Order of two Bloch levels at Γ in a square lattice with plane group p4

A particle in the infinite continuum has H = −∇² + V, with

V = 1.5 C₁ + 1.5 C₂
C₁ = cos(2x + y) + cos(x − 2y)
C₂ = cos 3x + cos 3y

Lengths are in units of a/2π and energies of (2πħ/a)²/2m, for a square of side a. Reciprocal vectors G = (h, j) have integer entries, and |G|² = h² + j².

At Bloch vector k = (0, 0), sector A is even under (x, y) → (−y, x). Sector B is odd under (−y, x). Bound their lowest levels, E_A and E_B, and Δ = E_B − E_A.

Bounds are rounded outwards (lower ones down, upper ones up). Percentages, and bounds on Δ for this V, come from the printed numbers.

Term by term, V ≥ v = −(1.5×2 + 1.5×2) = −6.

Sector A has symmetrized waves of kinetic energy 0, 1, 2, …, of which nine are needed.

function | kinetic energy t | mean square
f₁ = 1 | 0 | 1
f₂ = cos x cos y | 2 | 1/4
f₃ = cos(2x + y) + cos(x − 2y) | 5 | 1
f₄ = cos 2x cos 2y | 8 | 1/4
f₅ = cos 3x + cos 3y | 9 | 1
f₆ = cos(3x − y) + cos(x + 3y) | 10 | 1
f₇ = cos(4x + 2y) + cos(2x − 4y) | 20 | 1
f₈ = cos(4x − 2y) + cos(2x + 4y) | 20 | 1
f₉ = cos(5x + y) + cos(x − 5y) | 26 | 1

C₁f₁ = f₃
C₂f₁ = f₅
Vf₁ = 1.5 f₃ + 1.5 f₅
C₁f₃ = f₁ + f₆ + (1/2) f₇
C₂f₃ = f₂ + f₄ + (1/2) f₈ + (1/2) f₉
Vf₃ = 1.5 f₁ + 1.5 f₂ + 1.5 f₄ + 1.5 f₆ + 0.75 f₇ + 0.75 f₈ + 0.75 f₉

So f₁ has energy θ = 0, and squared couplings (after normalization) w₃ = 1.5² = 2.25 and w₅ = 1.5² = 2.25. Orthogonal to f₁ and f₃, H ≥ t + v ≥ 1 − 6 = −5. So E = −5.01 is a lower bound if the Schur complement of H − E on f₁ and f₃ is nonnegative. Each other function lowers that by at most the product of its couplings over t + v − E, which leaves [[a, b], [b, c]], with
a = 5.01 − 2.25/8.01 ≥ 4.729
c = 10.01 − 0.5625/1.01 − 0.5625/7.01 − 2.25/9.01 − 1.125/19.01 − 0.5625/25.01 ≥ 9.041
b = 1.5
As a > 0 and ac ≥ b², E_A ≥ −5.01. From above, f₁ + u f₃ has energy (3 u + 5 u²)/(1 + u²), and u = −0.28 gives E_A ≤ −0.41.

Sector B starts at t = 1, 2, 4, …, of which 13 are needed.

function | t | mean square
g₁ = cos x − cos y | 1 | 1
g₂ = sin x sin y | 2 | 1/4
g₃ = cos 2x − cos 2y | 4 | 1
g₄ = cos(2x + y) − cos(x − 2y) | 5 | 1
g₅ = cos(2x − y) − cos(x + 2y) | 5 | 1
g₆ = sin 2x sin 2y | 8 | 1/4
g₇ = cos 3x − cos 3y | 9 | 1
g₈ = cos(3x + y) − cos(x − 3y) | 10 | 1
g₉ = cos(3x − y) − cos(x + 3y) | 10 | 1
g₁₀ = cos(3x + 2y) − cos(2x − 3y) | 13 | 1
g₁₁ = cos 4x − cos 4y | 16 | 1
g₁₂ = cos(4x + y) − cos(x − 4y) | 17 | 1
g₁₃ = cos(4x − y) − cos(x + 4y) | 17 | 1

C₁g₁ = −g₂ − (1/2) g₃ + g₆ + (1/2) g₈
C₂g₁ = (1/2) g₃ − (1/2) g₈ − (1/2) g₉ + (1/2) g₁₁
Vg₁ = −1.5 g₂ + 1.5 g₆ − 0.75 g₉ + 0.75 g₁₁
C₁g₂ = −(1/4) g₁ − (1/4) g₅ + (1/4) g₇ − (1/4) g₁₀
C₂g₂ = (1/4) g₄ − (1/4) g₅ − (1/4) g₁₂ + (1/4) g₁₃
Vg₂ = −0.375 g₁ + 0.375 g₄ − 0.75 g₅ + 0.375 g₇ − 0.375 g₁₀ − 0.375 g₁₂ + 0.375 g₁₃

Here θ = 1, and w₂ = 1.5²/4 = 0.5625, w₆ = 1.5²/4 = 0.5625, w₉ = 0.75² = 0.5625 and w₁₁ = 0.75² = 0.5625. Keeping g₁ and g₂, with E = −2.01 below 4 − 6:
a = 3.01 − 0.5625/4.01 − 0.5625/6.01 − 0.5625/12.01 ≥ 2.729
c = 1.0025 − 0.703125/1.01 − 0.140625/5.01 − 0.140625/9.01 − 0.28125/13.01 ≥ 0.241
b = −0.375
As a > 0 and ac ≥ b², E_B ≥ −2.01. From above, g₁ + u g₂ has energy (1 − 0.75 u + 0.5 u²)/(1 + 0.25 u²), and u = 1.1 gives E_B ≤ 0.60.

So far −1.6 ≤ Δ ≤ 5.61, which leaves the order open. Now let P project on a sector's n functions of least kinetic energy, listed above or not. Ritz's upper bound ignores the rest. Schur's lower bound keeps the couplings to them, but lowers V to −6 among them. Aronszajn's lowers W = V + 6 ≥ 0 to WP(PWP)⁻¹PW, and also bounds the second level, which Temple's inequality needs.

sector | n | Ritz (upper) | Schur | Aronszajn | Temple | (upper − best lower)/splitting | time
A | 1 | 0.00 | −5.01 | −5.01 | no bound | 470% | 3 ms
A | 3 | 0.00 | −2.77 | −2.36 | no bound | 221% | 3 ms
A | 7 | −0.46 | −1.20 | −1.08 | no bound | 58% | 3 ms
A | 16 | −0.790 | −0.816 | −0.814 | −1.777 | 2.3% | 3 ms
A | 37 | −0.809035 | −0.809088 | −0.809087 | −0.814433 | 0.0049% | 5 ms
A | 82 | −0.80908250 | −0.80908251 | −0.80908251 | −0.80908333 | 9.4×10⁻⁷% | 11 ms
B | 1 | 1.00 | −4.12 | −4.02 | no bound | 471% | 3 ms
B | 3 | 0.60 | −1.91 | −1.44 | no bound | 191% | 3 ms
B | 7 | 0.37 | 0.15 | 0.16 | −1.07 | 20% | 3 ms
B | 17 | 0.2594 | 0.2559 | 0.2560 | 0.2031 | 0.32% | 12 ms
B | 40 | 0.2567417 | 0.2567365 | 0.2567366 | 0.2565412 | 0.00048% | 6 ms

Hence 1.06581910 ≤ Δ ≤ 1.06582421, and A is lower. Among all the levels at this k (uncertified), E_A is band 1 and E_B is band 5.

First-order perturbation theory gives Δ = 1. Second order gives 0 − 2.25/5 − 2.25/9 ≈ −0.700000 for A, which is provably too high, by about 10% of |Δ|. For B it gives 1 − 0.5625/1 − 0.5625/7 − 0.5625/9 − 0.5625/15 ≈ 0.257143, which is provably too high, by about 0.038% of |Δ|.

By Hellmann–Feynman, ⟨C⟩ is a level's slope in that term's amplitude. Every term has mean 0 in f₁ and g₁. The means in the converged states are uncertified, and the last column is proved.

term | mean in state A | in state B | Δ without the term
C₁ | −0.82 | −0.72 | [0.910, 0.911]
C₂ | −0.53 | −0.24 | [0.723, 0.724]